A Delsarte–Yudin test of the harmonic frame {0, 1, 4, 6} modulo 14 as a ground state of 1/r⁶ on ℂP³

N = 14 pure states of a system with 4 levels act as classical particles. Unit vectors x and y have the distance r = √(1 − |⟨x,y⟩|²). The energy E sums 1/r⁶ over all 91 pairs, and E₀ is its minimum. The candidate is the states with amplitudes ω^(ja)/√4, where ω = exp(2πi/14), a runs over 0, 1, 4, 6, and j = 0, …, 13.

Bounds are rounded outwards (lower ones down, upper ones up). Unlike other decimals, differences from a bound (also as percentages) use its printed value.

Among the a, the differences 1, 2, …, 7 modulo 14 occur 1, 1, 1, 1, 1, 1, 0 times. So |Σ ω^(ja)|² = 4, 2, 4, 2, 4, 2, 4 for j = 1, …, 7, and dividing by 16 gives the squared overlaps.

With t = |⟨x,y⟩|², a pair has f(t) = 1/(1 − t)³. The zonal polynomials of ℂP³ are P₁ = (4t − 1)/3, P₂ = (15t² − 10t + 1)/6, P₃ = (56t³ − 63t² + 18t − 1)/10, … Decimals are calculated from unrounded values, and then rounded.
t | partners n | f | P₁ | P₂ | P₃
1/8 | 6 | 512/343 | −1/6 | −1/384 | 3/80
1/4 | 7 | 64/27 | 0 | −3/32 | 7/160
So E/N = ½ Σ n f = 118304/9261. The candidate's structure factors S_k = 1 + Σ n P_k are S₁ = 0, S₂ = 21/64, S₃ = 49/32, so it's a 1-design. Any configuration's S_k are sums of squares, and for h = Σ c_k P_k,
2E/N = 14c₀ − h(1) + Σ n (f − h) + Σ_(k≥1) c_k S_k.
A bound needs h ≤ f and c₁, c₂, … ≥ 0.

Interpolating f at its own 1/8, 1/8, 1/4, 1/4 gives Newton coefficients 512/343, 12288/2401, 987136/64827, 770048/21609, and h = 161984/46305 + 13.2303 P₁ + 14.9998 P₂ + (962560/151263) P₃. It proves E₀/N ≥ 5.441, and misses the candidate by (c₂S₂ + c₃S₃)/2 ≈ 7.33.

With S₁ = 0 the 13 partners have the mean t = 5/26, so Jensen's inequality suggests a tangent there. At t = 5/26, f = 17576/9261 and f′ = 456976/64827, so the tangent is h = 149396/64827 + (114244/21609) P₁. The slack f − h = (676/64827)(t − 5/26)²(1187 − 1716t + 676t²)/(1 − t)³ is nonnegative on [0, 1). Hence E₀/N ≥ (14c₀ − h(1))/2 = (14 × 149396/64827 − 70304/9261)/2, and
12.336 ≤ E₀/N ≤ 12.775.

These bounds differ by 0.439, which is 3.4% of the upper bound. Of the slack, 47.4% comes from t = 1/8 and 52.6% from t = 1/4. The candidate is not a ground state: numerical descent reaches a verified E/N ≤ 12.421, which is below the candidate's E/N by 0.353, or 80% of the gap. So 12.336 ≤ E₀/N ≤ 12.421.